Weighted clusters for the transverse-field Ising ferromagnet on a partly bond-decorated hyperhoneycomb lattice, J = (−1, −0.6), h = 1.5

Spins 1/2 with Pauli matrices X, Y, Z sit on the infinite hyperhoneycomb lattice with an extra site on each bond of one kind. Its 3D cell has six sites (A1 to A4, B1, B2), and A2(0,1,0) is A2 shifted by (0,1,0) cells. Each cell's eight bonds form two symmetry classes:
class 1, J₁ = −1: A1–B1, A2–B2, A3–B1, A4–B2 (making three-site paths)
class 2, J₂ = −0.6: A1–A2, A1–A2(0,1,0), A3–A4(0,0,1), A3–A4(−1,0,1) (original bonds, making chains)
H = Σ J ZᵢZⱼ − h Σ Xᵢ counts each bond once, with h = 1.5. Bound the ground-state energy per site, e.

Bounds are rounded outwards (lower ones down, upper ones up). Unless stated otherwise, gaps and percentages come from the printed numbers.

Let z₁, z₂ be the means of ⟨ZZ⟩ over each class and x(A), x(B) those of ⟨X⟩ over each letter's sites. Then e = −(2/3)z₁ − 0.4 z₂ − x(A) − 0.5 x(B). A site's X term anticommutes with its half of its bonds, of norm 1.1 at an A site and 1 at a B site. Their squares add, so e ≥ −(2/3)√(1.5² + 1.1²) − (1/3)√(1.5² + 1²) ≥ −1.8410.

Any state bounds e from above. These repeat a unit along the given cell vectors, perhaps with commuting or disjoint gates on top, so that interval arithmetic can evaluate them on the infinite lattice.
optimized unit | repeated by | e ≤
six unentangled spins | (1,0,0) (0,1,0) (0,0,1) | −1.5944
six spins with 8 commuting gates exp(−iθSᶻSᶻ), one a bond, in local axes | (1,0,0) (0,1,0) (0,0,1) | −1.6419
one 12-site cluster | (1,0,0) (0,2,0) (0,1,−1) | −1.6367
one 12-site cluster joined by three 4-site gates | (1,1,0) (1,0,−1) (1,−1,0) | −1.6518

For Anderson's cluster bound, spread one cell's total couplings, −4 for z₁, −2.4 for z₂, −6 for x(A) and −3 for x(B), over the matching terms in a cluster, to make an operator W. Averaged over its symmetry copies, ⟨W⟩ = 6e in the ground state, so e ≥ λ/6 for its lowest eigenvalue λ. The weights can be tuned, and other terms added with weights that cancel over equivalent places, since neither changes that average. These are six of 45 clusters tried with tuned weights, each the best trade-off of bound and simplicity in its size range, except V, picked as a weaker contrast:
I, A1 with its three neighbours and one further site: A1, B1, A3, A2, A2(0,1,0)
II, B1 with its two neighbours and four further sites: B1, A1, A3, A2, A2(0,1,0), A4(0,0,1), A4(−1,0,1)
III, a class-2 bond with its four neighbours and two further sites: A1, A2, B1, B2, A1(0,−1,0), A2(0,1,0), A3, A4
IV, A1 with its three neighbours and seven further sites: A1, B1, A3, A2, A2(0,1,0), B2, B2(0,1,0), A1(0,1,0), A1(0,−1,0), A4, A4(0,1,0)
V, B1 with its two neighbours and eight further sites: B1, A1, A3, A2, A2(0,1,0), A4(0,0,1), A4(−1,0,1), A1(0,1,0), A1(0,−1,0), A3(1,0,0), A3(−1,0,0)
VI, A1 with its three neighbours and nine further sites: A1, B1, A3, A2, A2(0,1,0), B2, B2(0,1,0), A1(0,1,0), A1(0,−1,0), A4, A4(0,1,0), A4(0,0,1), A4(−1,0,1)

The table has certified lower bounds on e, with the number of free weights in brackets. The gap is from a row's best bound to the best trial state's energy, relative to that energy's magnitude, 1.6518.
cluster | sites | bonds by class | equal weights | tuned weights | added pair terms | added three-site terms | gap | seconds
I | 5 | 2+2 | −1.7406 | −1.6940 (3) | −1.6940 (5) | −1.6940 (7) | 2.6% | 0.1
II | 7 | 2+4 | −1.7495 | −1.6825 (1) | none free | none free | 1.9% | 0.3
III | 8 | 4+3 | −1.7261 | −1.6774 (4) | −1.6734 (14) | −1.6734 (43) | 1.3% | 0.9
IV | 11 | 6+4 | −1.7208 | −1.6712 (9) | −1.6673 (44) | not run | 0.94% | 5
V | 11 | 2+8 | −1.7716 | −1.6781 (3) | −1.6703 (8) | −1.6703 (22) | 1.1% | 4
VI | 13 | 6+6 | −1.7191 | −1.6693 (11) | −1.6650 (57) | not run | 0.80% | 49
On VI, tuned weights close 74% of the gap from −1.7191 and added pair terms 6.4%.

Number the sites of IV from 1 to 11. Each row's terms share its weight evenly.
for | terms | equal weight | mean in a ground state of that W | tuned weight
z₁ | 1–2 | −2/3 | 0.455 | −1.4
z₁ | 2–3 | −2/3 | 0.403 | −0.5
z₁ | 4–6, 5–7 | −4/3 | 0.446 | −1.5
z₁ | 6–10, 7–11 | −4/3 | 0.400 | −0.6
z₂ | 1–4, 1–5 | −1.2 | 0.512 | −1.9
z₂ | 4–9, 5–8 | −1.2 | 0.438 | −0.5
x(A) | 1 | −0.75 | 0.701 | −2.6
x(A) | 3 | −0.75 | 0.906 | −0.2
x(A) | 4, 5 | −1.5 | 0.724 | −2.9
x(A) | 8, 9 | −1.5 | 0.891 | −0.1
x(A) | 10, 11 | −1.5 | 0.908 | −0.2
x(B) | 2 | −1 | 0.828 | −1.4
x(B) | 6, 7 | −2 | 0.833 | −1.6
Equal weights let x(A) be 0.701 on site 1 but 0.908 on the equivalent site 10. Tuning gives these two terms the weights −2.6 and −0.10, and both means become 0.847 in a mixture of the tuned W's lowest states. With these rounded weights, interval Cholesky factorization proves W ≥ −10.0286, so e ≥ −1.6715. The table's −1.6712 comes from a separate certificate, with the weights tuned to seven decimals.

That optimum still tells apart operators that the lattice makes equivalent. Added terms equalize the sets (a), (b) and (c) in turn, each the best of up to four tried, using six of the 35 further free weights.
set | added terms | mean just before its turn | weight
(a) | Z₁Z₁₀, Z₁Z₁₁ | 0.193 | −0.31
(a) | Z₃Z₄, Z₃Z₅ | 0.242 | 0.16
(a) | Z₈Z₁₁, Z₉Z₁₀ | 0.379 | 0.15
(b) | Y₁Y₁₀, Y₁Y₁₁ | −0.032 | −0.17
(b) | Y₃Y₄, Y₃Y₅ | −0.013 | 0.11
(b) | Y₈Y₁₁, Y₉Y₁₀ | 0.029 | 0.06
(c) | Z₁Z₆, Z₁Z₇ | 0.224 | −0.14
(c) | Z₂Z₄, Z₂Z₅ | 0.238 | 0.04
(c) | Z₇Z₈, Z₆Z₉ | 0.263 | 0.1
The 13 earlier weights are now −1.67, −0.6, −1.3, −0.43, −1.83, −0.57, −3.12, −0.1, −2.58, −0.03, −0.17, −1.74, −1.26. With this rounding, W ≥ −10.0065, so e ≥ −1.6678, a gain of 0.0037. With unrounded weights, the three steps bring 69%, 20% and 11% of the gain. The table's −1.6673 comes from a separate certificate, with all 44 free weights tuned to seven decimals.

The best lower bound is the table's entry for VI with added pair terms, whose certificate isn't printed. So −1.6650 ≤ e ≤ −1.6518, which is 0.0574 to 0.0706 below the unentangled state's −1.5944. Quantum Monte Carlo on 864 sites at temperature 1/10 gives an uncertified −1.6574 ± 0.0003, 58% of the way from the lower bound to the upper.
uncertified mean | optimum of cluster VI | best trial state | difference × coefficient in e
z₁ | 0.3951 | 0.3678 | 0.0182
z₂ | 0.3101 | 0.2526 | 0.0230
x(A) | 0.8518 | 0.8723 | −0.0205
x(B) | 0.8512 | 0.8667 | −0.0078
The last column adds up to 0.0129, which differs from cluster VI's gap of 0.0132 owing to rounding.

Retuning cluster IV, without added terms, at other values of h gives these bounds, beside its uncertified means:
h | e ≥ | z₁ | z₂ | x(A) | x(B)
0 | −1.0667 | 1.00 | 1.00 | 0.00 | 0.00
0.5 | −1.1261 | 0.94 | 0.95 | 0.23 | 0.25
1 | −1.3151 | 0.73 | 0.73 | 0.53 | 0.55
2 | −2.1202 | 0.27 | 0.19 | 0.93 | 0.93
2.5 | −2.5939 | 0.21 | 0.14 | 0.96 | 0.96
3.5 | −3.5659 | 0.15 | 0.09 | 0.98 | 0.98
Used as a trial state at another h, the original ground state has energy e + (−(2/3)x(A) − (1/3)x(B))(h − 1.5), which can't be below that row's bound. Since e ≤ −1.6518, h = 2 gives (2/3)x(A) + (1/3)x(B) ≤ (−2.1202 + 1.6518)/(−0.5) ≤ 0.937 and h = 1 gives (2/3)x(A) + (1/3)x(B) ≥ (−1.3151 + 1.6518)/0.5 ≥ 0.673.